The fourth ²D level of Fe²³⁺, by projecting the repulsion

Fe²³⁺ has three electrons around a clamped point nucleus of charge Z = 26. In the continuum, H = Σᵢ(pᵢ²/2 − 26/rᵢ) + Σᵢ<ⱼ 1/rᵢⱼ hartree. The sector ²D has spin 1/2, L = 2 and even parity, with multiplets at E₁ ≤ E₂ ≤ …. Enclose E₄.

Bounds and ranges are rounded outwards (lower ends down, upper ends up), with the blocks' levels rounded down. The shares kept and each step's gap come from the printed numbers.

Without repulsion the orbitals lie at −338/n², and ²D begins with 1s²3d at −713.556; 1s²4d at −697.125; 1s²5d at −689.52; 1s²6d at −685.389; 1s²7d at −682.898. So E₄ ≥ −685.389. As Z → ∞ the fourth level becomes 1s²6d. The hydrogenic Slater integrals of 1s²6d, in units of Z, are F⁰ = 5/8 for 1s²; F⁰ = 0.02776, G² = 2.212×10⁻⁴ for 1s6d.

For a projector P on pair functions, Cauchy–Schwarz gives 1/r₁₂ ≥ P(P r₁₂ P)⁻¹P (Bazley). With a single function this replaces ⟨1/r₁₂⟩ by 1/⟨r₁₂⟩. At Z = 26 the three pairs of 1s²6d ²D are:
pair | number | ⟨1/r₁₂⟩ | ⟨r₁₂⟩ | share kept
1s² ¹S | 1 | F⁰ = 16.25 | 0.08413 | 73%
1s6d ³D | 3/2 | F⁰ − G²/5 = 0.7206 | 1.963 | 71%
1s6d ¹D | 1/2 | F⁰ + G²/5 = 0.7229 | 1.963 | 70%
Summed over pairs, that keeps 12.9 of a repulsion of 17.7.

Let P cover all pairs from 1s, 3d–6d, so that an electron outside this set feels no repulsion. Lower all omitted orbitals of each l to the first of them, written for instance ≥7d (Fox). This comparison Hamiltonian splits into blocks. The inner block, with all three in the set, has 128 states, starting at −696.466, −682.402, −675.876 and −672.352. The others have infinitely degenerate levels. Here are the lowest few, one for each symmetry of the core, which is named by its largest component:
1s² ¹S + ≥7d: −664.115 − 338/49 ≥ −671.013
1s + ≥2p, ≥2p: −338.000 − 338/4 − 338/4 ≥ −507.000
No such block undercuts −672.352, so E₄ ≥ −672.352.

Next we add hydrogenic shells or compact orbitals r^(l+j) exp(−52r), j = 0, 1, …, whose one-electron levels are also replaced by lower bounds. Compact (1,1) means one s and one p in all. At each step E₄ lies above the lesser of the two block columns, and below full CI in the same orbitals, all verified in interval arithmetic. Gaps are relative to 17.513, the best CI energy's rise above −685.389, and times leave out the integrals and the other moves.
step | added | states | inner block's fourth level | lowest other block | CI | gap | seconds | other moves tried, and their gaps
1 | 1s, 3d–6d | 128 | −672.352 | ¹S + ≥7d at −671.013 | −667.472 | 28% | 0.05 | –
2 | compact (1,1) | 170 | −669.298 | ¹S + ≥7d at −667.959 | −667.539 | 10% | 0.04 | 7d: 26%
3 | compact (2,2,1) | 402 | −668.708 | ¹S + ≥7d at −667.370 | −667.606 | 6.3% | 0.09 | 7d: 8.6%
4 | 7d | 608 | −668.646 | ¹S + ≥8d at −665.754 | −667.800 | 4.8% | 0.09 | compact (3,3,2,1): 5.2%; 4f: 6.3%
5 | compact (3,3,2,1) | 1296 | −668.469 | ¹S + ≥8d at −665.585 | −667.819 | 3.7% | 0.2 | 8d: 4.5%; 4f: 4.8%
6 | compact (5,4,3,2) | 2672 | −668.372 | ¹S + ≥8d at −665.499 | −667.826 | 3.1% | 0.2 | 8d: 3.4%; 4f: 3.7%
7 | compact (7,6,5,4,3) | 9958 | −668.246 | ¹S + ≥8d at −665.404 | −667.835 | 2.3% | 1 | 8d: 2.8%; 4f: 3.1%
8 | 8d | 11356 | −668.220 | ¹S + ≥9d at −664.295 | −667.860 | 2.1% | 1.3 | 4f: 2.3%
9 | 9d | 12898 | −668.206 | ¹S + ≥10d at −663.502 | −667.870 | 1.9% | 1.4 | 4f: 2.1%
10 | 10d | 14594 | −668.201 | ¹S + ≥11d at −662.916 | −667.876 | 1.9% | 5.2 | 4f: 1.9%
Thus −668.201 ≤ E₄ ≤ −667.876, from step 10.

These diagnostics are uncertified, and use unrounded values. The last CI state's repulsion of 17.3 comes mainly from the pair symmetries below. The fourth column is the share that the projection misses in each step's own CI state. The last is how far the fourth inner level, whichever state that then is, falls if this symmetry's repulsion is dropped.
symmetry | pairs | repulsion | missed at steps 1–10 | fall
¹S | 1.00 | 15.9 | 27%, 6.6%, 3.4%, 3.4%, 2.5%, 1.9%, 1.3%, 1.3%, 1.3%, 1.3% | 15.9
³D | 1.50 | 1.03 | 30%, 30%, 27%, 15%, 12%, 9.2%, 4.8%, 3.6%, 3.0%, 2.7% | 0.973
¹D | 0.50 | 0.345 | 30%, 30%, 28%, 15%, 12%, 9.2%, 4.9%, 3.6%, 3.1%, 2.7% | 0.321
In all 0.25 is missed, 85% of it in ¹S pairs, against a last gap of 0.325. Traces aside, the CI state (in brackets, the inner block's) has 2.000 (2.000) s and 1.000 (1.000) d electrons, and in unscreened orbitals it includes 89.6% (93.0%) 1s²6d, 6.3% (3.7%) 1s²7d, 2.6% (1.9%) 1s²5d and 0.66% (0.33%) 1s²8d.

The ²D continuum starts at the lowest ¹S level of Fe²⁴⁺, which a separate calculation puts in [−659.91, −659.90]. So E₄ is bound by 7.96 to 8.31 hartree (216.6 to 226.2 eV). Step 10's other eigenvalues put E₁ in [−692.210, −691.899], E₂ in [−678.204, −677.886] and E₃ in [−671.723, −671.400]. With the inner block's next level in place of its fourth, the lower bound on E₅ first clears −667.876 at step 3, with −667.370, and reaches −666.075 at step 10, which proves E₅ − E₄ ≥ 1.801.

Beyond first order, Δ = E₄ + (73/72)Z² − 0.68048Z lies in [−0.505, −0.179]. Projection and CI at other charges give:
Si¹¹⁺, Z = 14 (1s, 3d–10d + 25 compact): E₄ in [−189.544, −189.390], Δ in [−0.349, −0.194]
Ar¹⁵⁺, Z = 18 (1s, 3d–10d + 25 compact): E₄ in [−316.652, −316.439], Δ in [−0.401, −0.187]